A nonomino in the magnetic field B = 2.5

· ■ ■ ■ ·
· ■ ■ ■ ■
■ ■ · · ·

These unit squares have the origin at the picture's lower left corner. Bound the lowest eigenvalue λ₁ of the continuum (−i∇ − A)², with curl A = B and hard walls.

Bounds, including that on |A|, are rounded outwards (lower ones down, upper ones up). Percentages come from the printed bounds.

The flux is 2.5×9/2π = 3.58 quanta. Take A = B(0.1x − 0.7y + 1, 0.3x − 0.1y − 0.6).

hull corner | A/B | squared
(4, 3) | (−0.7, 0.3) | 0.58
(1, 3) | (−1, −0.6) | 1.36
(0, 1) | (0.3, −0.7) | 0.58
(0, 0) | (1, −0.6) | 1.36
(2, 0) | (1.2, 0) | 1.44
(5, 1) | (0.8, 0.8) | 1.28
(5, 2) | (0.1, 0.7) | 0.5

So |A| ≤ 1.2B, and by the triangle inequality no √λₙ moves faster than 1.2 per unit of B. If the bound so carried for level n exceeds Ritz value n − 1, Lehmann–Goerisch restores tight lower bounds below n. Each step thus spends at least one level. At B = 0, where Lehmann–Goerisch starts the chain from Liu's bound on a higher level, 3.4189 ≤ λ₁ ≤ 3.4191. Each row carries one bound to the next field, checks it against the Ritz value below it, and encloses λ₁ there.

at the old B | new B | carried bound | Ritz | λ₁
λ₃₀ ≥ 51.43 | 0.02 | (√51.43 − 0.024)² ≥ 51.08 | λ₂₉ ≤ 49.45 | 3.418 to 3.420
λ₂₇ ≥ 48.12 | 0.04 | (√48.12 − 0.024)² ≥ 47.78 | λ₂₆ ≤ 46.47 | 3.419 to 3.420
λ₂₅ ≥ 45.56 | 0.06 | (√45.56 − 0.024)² ≥ 45.23 | λ₂₄ ≤ 44.21 | 3.419 to 3.420
λ₂₃ ≥ 42.55 | 0.08 | (√42.55 − 0.024)² ≥ 42.23 | λ₂₂ ≤ 41.60 | 3.419 to 3.420
λ₂₁ ≥ 40.03 | 0.1 | (√40.03 − 0.024)² ≥ 39.72 | λ₂₀ ≤ 38.74 | 3.419 to 3.420
λ₂₀ ≥ 38.42 | 0.12 | (√38.42 − 0.024)² ≥ 38.12 | λ₁₉ ≤ 37.63 | 3.420 to 3.421
λ₁₉ ≥ 37.10 | 0.3 | (√37.10 − 0.216)² ≥ 34.51 | λ₁₈ ≤ 33.89 | 3.427 to 3.428
λ₁₇ ≥ 33.11 | 0.4 | (√33.11 − 0.12)² ≥ 31.74 | λ₁₆ ≤ 31.14 | 3.433 to 3.434
λ₁₆ ≥ 30.93 | 0.48 | (√30.93 − 0.096)² ≥ 29.87 | λ₁₅ ≤ 29.48 | 3.440 to 3.441
λ₁₅ ≥ 29.26 | 0.56 | (√29.26 − 0.096)² ≥ 28.23 | λ₁₄ ≤ 27.91 | 3.447 to 3.448
λ₁₄ ≥ 27.69 | 0.7 | (√27.69 − 0.168)² ≥ 25.95 | λ₁₃ ≤ 25.68 | 3.463 to 3.465
λ₁₃ ≥ 25.46 | 0.76 | (√25.46 − 0.072)² ≥ 24.73 | λ₁₂ ≤ 24.59 | 3.471 to 3.473
λ₁₂ ≥ 24.38 | 0.88 | (√24.38 − 0.144)² ≥ 22.97 | λ₁₁ ≤ 22.73 | 3.490 to 3.491
λ₁₁ ≥ 22.57 | 1.02 | (√22.57 − 0.168)² ≥ 21.00 | λ₁₀ ≤ 20.87 | 3.514 to 3.515
λ₁₀ ≥ 20.79 | 1.22 | (√20.79 − 0.24)² ≥ 18.65 | λ₉ ≤ 18.46 | 3.555 to 3.556
λ₉ ≥ 18.42 | 1.34 | (√18.42 − 0.144)² ≥ 17.20 | λ₈ ≤ 16.99 | 3.583 to 3.584
λ₈ ≥ 16.96 | 1.5 | (√16.96 − 0.192)² ≥ 15.41 | λ₇ ≤ 15.30 | 3.624 to 3.625
λ₇ ≥ 15.22 | 1.7 | (√15.22 − 0.24)² ≥ 13.40 | λ₆ ≤ 13.26 | 3.682 to 3.683
λ₆ ≥ 13.20 | 1.84 | (√13.20 − 0.168)² ≥ 12.00 | λ₅ ≤ 11.84 | 3.726 to 3.727
λ₅ ≥ 11.80 | 1.98 | (√11.80 − 0.168)² ≥ 10.67 | λ₄ ≤ 10.52 | 3.774 to 3.775
λ₄ ≥ 10.44 | 2.14 | (√10.44 − 0.192)² ≥ 9.236 | λ₃ ≤ 9.012 | 3.833 to 3.834
λ₃ ≥ 8.952 | 2.5 | (√8.952 − 0.432)² ≥ 6.553 | λ₂ ≤ 6.143 | 3.98033 to 3.98070

After 22 steps with 1281 quintic functions (9.4 s), 3.98033 ≤ λ₁ ≤ 3.98070, a width of 0.066% of the magnetic shift, which is about 3.98070 − 3.4189 = 0.5618. Also 6.135 ≤ λ₂ ≤ 6.143. The Landau bound λ₁ ≥ B reaches 63% of λ₁, and the diamagnetic bound, which is the field-free 3.4189, reaches 86%. Uncertified, the field-free state has the position covariance C ≈ [0.334, 0.009; 0.009, 0.142], so its shift B² det C/tr C ≈ 0.622 in the best linear gauge is 1.11 times the true one.